8 to 87 fermions held together by anharmonic springs

N identical fermions move in the three-dimensional continuum at zero total momentum, with H = Σpᵢ²/2m + Σv(rᵢⱼ) over all pairs and v(r) = r² + r⁴. Units are ħ = m = 1. They have three spin states. Bound the bottom E of the spectrum when these hold 3 + 3 + 2, 8 + 6 + 2 or 35 + 33 + 19 particles.

Bounds are rounded outwards (lower ones down, upper ones up), with each boson energy in the summary rounded up. Gaps come from the printed numbers.

Pairs. At zero total momentum H is the sum over pairs of ap² + v with a = 2/N (Hall–Post), so an even pair is above that operator's lowest even level, and an odd pair above its lowest odd one. Even pairs outnumber odd ones by at most Σ(column − row) over the Young diagram whose columns are the spin populations.
Stars. H is also half the sum, over each choice of a central particle, of the others moving independently around it in ap² + v with a = 1/(N − 1) (Lévy-Leblond). They must fill its levels by Pauli's rule. Let Fₙ be the sum of the lowest n states; labels such as 1p count the levels within a partial wave. A spin state with n particles then contributes [(N − n)Fₙ + nFₙ₋₁]/2.
Upper bounds come from determinants of oscillator orbitals, the lowest being exp(−r²/2s), filled in the order x, y, z, xx, xy, xz, yy, …. With Q quanta, their internal kinetic energy is (Q + (3/2)(N − 1))/2s, and their potential energy is a sum of Talmi integrals Iₖ, the means of v in the densities r²ᵏ exp(−r²/2s). As v is convex in r², any tangent α + λr² lies below it, and that solvable problem bounds E from the same side (envelope theory).

N = 3 + 3 + 2. At a = 1/4 the even and odd levels are at least 2.025 and 3.601. The diagram gives 0, so at least 14 of the 28 pairs are odd, and E ≥ 14 × 2.025 + 14 × 3.601 ≥ 78.7. At a = 1/7 the lowest states are at or above 1.461 (1s) and 2.581 (1p ×3), so E ≥ 5 F₃ + 6 F₂ + F₁ = 5 × 6.623 + 6 × 4.042 + 1 × 1.461 ≥ 58.8. The determinant has Q = 5 and ⟨H⟩ = 7.75/s + 12I₀ + 12I₁ + 4I₂. At s = 0.145, I₀, I₁, … ≈ 0.75037, 1.4609, 2.3396, so ⟨H⟩ ≈ 53.45 + 35.89 and E ≤ 89.4. The tangent at r = 0.844 has α ≈ −0.5074 and λ ≈ 2.425, so E ≥ 28α + 15.5√(16λ) ≥ 82.3.

N = 8 + 6 + 2. At a = 1/8 the even and odd levels are at least 1.352 and 2.386. The diagram gives −34, so at least 77 of the 120 pairs are odd, and E ≥ 43 × 1.352 + 77 × 2.386 ≥ 241.8. At a = 1/15 the lowest states are at or above 0.943 (1s), 1.653 (1p ×3) and 2.414 (1d ×5), so E ≥ 4 F₈ + 4 F₇ + 5 F₆ + 3 F₅ + 7 F₂ + F₁ = 4 × 15.558 + 4 × 13.144 + 5 × 10.730 + 3 × 8.316 + 7 × 2.596 + 1 × 0.943 ≥ 212.5. The determinant has Q = 19 and ⟨H⟩ = 20.75/s + (949/32)I₀ + (511/8)I₁ − (69/16)I₂ + (211/8)I₃ + (141/32)I₄. At s = 0.106, I₀, I₁, … ≈ 0.4865, 0.9233, 1.450, 2.066, 2.773, so ⟨H⟩ ≈ 195.8 + 133.9 and E ≤ 329.7. The tangent at r = 0.805 has α ≈ −0.4199 and λ ≈ 2.296, so E ≥ 120α + 41.5√(32λ) ≥ 305.3.

N = 35 + 33 + 19. At a = 2/87 the even and odd levels are at least 0.5204 and 0.9013. The diagram gives −1223, so at least 2482 of the 3741 pairs are odd, and E ≥ 1259 × 0.5204 + 2482 × 0.9013 ≥ 2892. At a = 1/86 the lowest states are at or above 0.3587 (1s), 0.6169 (1p ×3), 0.8881 (1d ×5), 0.9094 (2s), 1.1708 (1f ×7), 1.2033 (2p ×3), 1.4642 (1g ×9), 1.5062 (2d ×5) and 1.5244 (3s), so E ≥ 26 F₃₅ + 17.5 F₃₄ + 27 F₃₃ + 16.5 F₃₂ + 34 F₁₉ + 9.5 F₁₈ = 26 × 41.5980 + 17.5 × 40.0736 + 27 × 38.5674 + 16.5 × 37.0612 + 34 × 18.1615 + 9.5 × 16.9582 ≥ 4214. The determinant has Q = 244 and ⟨H⟩ = 186.5/s + ⟨V⟩. At s = 0.0499, ⟨H⟩ ≈ 3737.5 + 2678.9 and E ≤ 6417. The tangent at r = 0.687 has α ≈ −0.2228 and λ ≈ 1.944, so E ≥ 3741α + 373√(174λ) ≥ 6026.

Summary. The first bound puts every pair in the even level. The gap is between the best lower bound and the upper one, relative to the trial state's kinetic energy.
N | no Pauli rule | parity | stars | envelope | upper bound | gap
3 + 3 + 2 | 56.7 | 78.7 | 58.8 | 82.3 | 89.4 | 13% (envelope)
8 + 6 + 2 | 162.2 | 241.8 | 212.5 | 305.3 | 329.7 | 12% (envelope)
35 + 33 + 19 | 1946 | 2892 | 4214 | 6026 | 6417 | 10% (envelope)
Subtracting the energy of a Gaussian state of as many bosons proves that antisymmetry costs at least 82.3 − 57.0 = 25.3 for N = 8, 305.3 − 162.9 = 142.4 for N = 16 and 6026 − 1951 = 4075 for N = 87.